A donor in a parabolic dot and a tilted magnetic field

The dot has frequency 0.25 along an axis at sin²θ = 0.64 to z, and 2 across it, and B = 1 lies along z. In effective atomic units and without spin, H = ½(p + A)² + 0.74x² + 2y² + 1.29125z² − 1.89xz − 1/r, with A = (−½y, ½x, 0). Enclose E, the lowest level with even parity under inversion, in the 3D continuum.

Bounds, including intermediate ones, are rounded outwards (lower ones down, upper ones up). Gaps and percentages come from the printed numbers.

Expanded, H = H₀ − 1/r with H₀ = ½p² + 0.865x² + 2.125y² + 1.29125z² − 1.89xz + ½L_z. Its normal modes have Ω⁶ − 9.0625Ω⁴ + 19.0825Ω² − 1 = 0, or Ω = 0.23188, 1.7899 and 2.4093. So its spectrum in the sector starts at E₀ ≈ 2.216.

By the diamagnetic inequality, 0.27(p + A)² − 1/r ≥ −0.5/0.54. The rest of H is at least 1.469, so E ≥ 0.543. Giving 0.135p² to the attraction puts its level n = 1 at −0.5/0.27. Then H₀ − 0.135p² has Ω⁶ − 6.750625Ω⁴ + 10.158Ω² − 0.017036 = 0, or Ω = 0.04098, 1.504 and 2.119, so it's at least 1.831. Together, E ≥ −0.021. From above, the trial function e^(−λr) with nℓ, m = 1s, 0 has ⟨H⟩ = 0.5λ² − λ + 4.28125/λ², and λ = 2 gives E ≤ 1.071.

To prove E ≥ ε, show that H − ε has no negative eigenvalue. For a share t of the kinetic energy, write H − ε = [t(p² + λ²)/2 − 1/r] + W. The bracket is diagonal in the Sturmians, which are Coulomb functions with the common exponent λ and ⟨1/r⟩ = 1. Its entries are tλn − 1, with n = radial nodes + ℓ + 1, so only the first few are negative. If W ≥ 0, then W ≥ WP(PWP)⁻¹PW for any projector P (Aronszajn), and with P on a few Sturmians that leaves a finite matrix. For one function φ, with w = ⟨s, Wφ⟩ on each Sturmian s, the determinant changes sign, so that one negative eigenvalue is lifted, if ⟨φ, Wφ⟩ + Σw²/(tλn − 1) < 0. Sturmians left out of a table have w = 0.

Take t = 0.264, λ = 3 and ε = 0.64. Then H₀ − 0.132p² has Ω⁶ − 6.802Ω⁴ + 10.326Ω² − 0.028712 = 0, or Ω = 0.05278, 1.510 and 2.126, so it's at least 1.8443. That is at least ε + tλ²/2 = 1.828, so W ≥ 0. For the single Sturmian φ with nℓ, m = 1s, 0, which L_z annihilates,
  Wφ = [2.208/r − 5.14 + 0.865x² + 2.125y² + 1.29125z² − 1.89xz]φ.
The table has each operator's element between s and φ at λ = 1. By scaling, w is their sum with the weights −5.14/3 ≈ −1.71333, 0.865/3³ ≈ 0.0320370, 2.125/3³ ≈ 0.0787037, 1.29125/3³ ≈ 0.0478241 and −1.89/3³ = −0.07, plus 2.208 for s = φ.
s (nℓ, m) | overlap | x² | y² | z² | xz | w | tλn − 1 | w²/(tλn − 1)
1s, 0 | 1 | 1 | 1 | 1 | 0 | 0.6532 | −0.208 | −2.051
2s, 0 | −√2/2 | −3√2/2 | −3√2/2 | −3√2/2 | 0 | 0.8751 | 0.584 | 1.311
3s, 0 | 0 | √3 | √3 | √3 | 0 | 0.2746 | 1.376 | 0.05480
3d, 2 | 0 | 3/2 | −3/2 | 0 | 0 | −0.07000 | 1.376 | 0.0036
3d, 1 | 0 | 0 | 0 | 0 | −3/2 | 0.1050 | 1.376 | 0.008012
3d, 0 | 0 | −√6/2 | −√6/2 | √6 | 0 | −0.01848 | 1.376 | 2.5e-4
3d, −1 | 0 | 0 | 0 | 0 | 3/2 | −0.1050 | 1.376 | 0.008012
3d, −2 | 0 | 3/2 | −3/2 | 0 | 0 | −0.07000 | 1.376 | 0.0036
4s, 0 | 0 | −1/2 | −1/2 | −1/2 | 0 | −0.07928 | 2.168 | 0.0029
4d, 2 | 0 | −√6/4 | √6/4 | 0 | 0 | 0.02858 | 2.168 | 3.8e-4
4d, 1 | 0 | 0 | 0 | 0 | √6/4 | −0.04287 | 2.168 | 8.5e-4
4d, 0 | 0 | 1/2 | 1/2 | −1 | 0 | 0.007546 | 2.168 | 2.6e-5
4d, −1 | 0 | 0 | 0 | 0 | −√6/4 | 0.04287 | 2.168 | 8.5e-4
4d, −2 | 0 | −√6/4 | √6/4 | 0 | 0 | 0.02858 | 2.168 | 3.8e-4
The last column and ⟨φ, Wφ⟩ = 0.6532 add up to −0.0031 < 0. That lifts the bracket's only negative entry, so E ≥ 0.64.

A mixture φ = Σ c·s does better, at t = 0.25, λ = 3 and ε = 0.71. Then H₀ − 0.125p² has Ω⁶ − (443/64)Ω⁴ + 10.723Ω² − 0.057488 = 0, or Ω = 0.07335, 1.526 and 2.142, so it's at least 1.8706. That covers ε + tλ²/2 = 1.835. With ⟨X⟩ for ⟨s, Xφ⟩ at λ = 3,
  w = ⟨s, Wφ⟩ = 2.25·n·c − 5.21⟨1⟩ + 0.865⟨x²⟩ + 2.125⟨y²⟩ + 1.29125⟨z²⟩ − 1.89⟨xz⟩, as L_z annihilates φ.
s (nℓ, m) | c | ⟨1⟩ | ⟨x²⟩ | ⟨y²⟩ | ⟨z²⟩ | ⟨xz⟩ | w | tλn − 1 | w²/(tλn − 1)
1s, 0 | 4 | 1.56904 | 0.226716 | 0.226716 | 0.226716 | 0 | 1.7959 | −0.25 | −12.901
2s, 0 | −1 | −1.60948 | −0.573529 | −0.573529 | −0.573529 | 0 | 1.4300 | 0.5 | 4.0898
3s, 0 | 0 | 0.40825 | 0.61949 | 0.61949 | 0.61949 | 0 | 0.52521 | 1.25 | 0.22068
3d, 2 | 0 | 0 | 0.41864 | −0.41864 | 0 | 0 | −0.52749 | 1.25 | 0.22260
3d, 1 | 0 | 0 | 0 | 0 | 0 | −0.41864 | 0.79123 | 1.25 | 0.50084
3d, 0 | 0 | 0 | −0.34182 | −0.34182 | 0.68364 | 0 | −0.13929 | 1.25 | 0.0155
3d, −1 | 0 | 0 | 0 | 0 | 0 | 0.41864 | −0.79123 | 1.25 | 0.50084
3d, −2 | 0 | 0 | 0.41864 | −0.41864 | 0 | 0 | −0.52749 | 1.25 | 0.22260
4s, 0 | 0 | 0 | −0.30978 | −0.30978 | −0.30978 | 0 | −1.3262 | 2 | 0.87940
4d, 2 | 0 | 0 | −0.28317 | 0.28317 | 0 | 0 | 0.35679 | 2 | 0.063650
4d, 1 | 0 | 0 | 0 | 0 | 0 | 0.28317 | −0.53519 | 2 | 0.14321
4d, 0 | 0 | 0 | 0.23121 | 0.23121 | −0.46242 | 0 | 0.094218 | 2 | 0.00444
4d, −1 | 0 | 0 | 0 | 0 | 0 | −0.28317 | 0.53519 | 2 | 0.14321
4d, −2 | 0 | 0 | −0.28317 | 0.28317 | 0 | 0 | 0.35679 | 2 | 0.063650
5s, 0 | 0 | 0 | 0.058561 | 0.058561 | 0.058561 | 0 | 0.25071 | 2.75 | 0.0229
5d, 2 | 0 | 0 | 0.060007 | −0.060007 | 0 | 0 | −0.075609 | 2.75 | 0.00208
5d, 1 | 0 | 0 | 0 | 0 | 0 | −0.060007 | 0.11341 | 2.75 | 0.00468
5d, 0 | 0 | 0 | −0.0489954 | −0.0489954 | 0.0979908 | 0 | −0.019966 | 2.75 | 1.45e-4
5d, −1 | 0 | 0 | 0 | 0 | 0 | 0.060007 | −0.11341 | 2.75 | 0.00468
5d, −2 | 0 | 0 | 0.060007 | −0.060007 | 0 | 0 | −0.075609 | 2.75 | 0.00208
Here Σ cw = 5.754 and the last column sums to −5.794. Their total is negative, so E ≥ 0.71.

Now P takes all Sturmians with n ≤ N. The upper bound is Rayleigh–Ritz's in the same shells, with its own λ, and both are checked in interval arithmetic.
N | functions | λ | t | lower | upper | gap/binding | seconds, given λ
1 | 1 | 3 | 0.264 | 0.64 | 1.08 | 0.31 | 0.04
2 | 2 | 3.5 | 0.198 | 0.740 | 0.92 | 0.13 | 0.06
3 | 8 | 3 | 0.248 | 0.755 | 0.820 | 0.046 | 0.04
5 | 29 | 3 | 0.243 | 0.7874 | 0.7957 | 0.0058 | 0.07
7 | 72 | 4 | 0.153 | 0.79121 | 0.79240 | 8.4e-4 | 0.08
10 | 190 | 4 | 0.153 | 0.791938 | 0.792029 | 6.4e-5 | 0.5
14 | 504 | 5 | 0.1034 | 0.7919767 | 0.7919811 | 3.1e-6 | 7
With E₀ ≈ 2.215573701, the binding energy obeys 1.4235926 ≤ E₀ − E ≤ 1.4235971, and relative gaps use its lower end. The earlier lower bounds fall short of the best upper one by 17% (diamagnetic inequality), 57% (shared kinetic energy), 11% (one-function projection) and 5.8% (mixture). For a host like GaAs (mass 0.067, permittivity 12.5) the energy unit is 11.7 meV, so this level lies about 16.7 meV below E₀ at 6.75 T.

Keeping only the lowest angular momenta, at N = 10 and the same λ, with t searched afresh:
max ℓ | its weight in ψ at N = 14 (uncertified) | lower | upper
0 | 0.9614 | 0.763 | 0.885
2 | 0.0358 | 0.7883 | 0.8019
4 | 0.0025 | 0.79145 | 0.7934
6 | 2.6e-4 | 0.791887 | 0.79222

The best Ritz function's moments (uncertified), with the first trial's in brackets, are ⟨1/r⟩ ≈ 1.75 (2.00), ⟨x²⟩ ≈ 0.323 (0.250), ⟨y²⟩ ≈ 0.188 (0.250), ⟨z²⟩ ≈ 0.272 (0.250), ⟨xz⟩ ≈ 0.102 (0) and ⟨L_z⟩ ≈ −0.0250 (0).

Other levels, bounded the same way:
sector | level | lower | upper | level − E ≥ | ≤
odd ℓ | 1 | 1.830 | 1.842 | 1.038 | 1.051

Varying B:
B | E₀ | binding at least | at most
0.35 | 2.136 | 1.3960 | 1.3961
0.7 | 2.170 | 1.4078 | 1.4080
1 | 2.216 | 1.4235 | 1.4236
1.4 | 2.297 | 1.4511 | 1.4512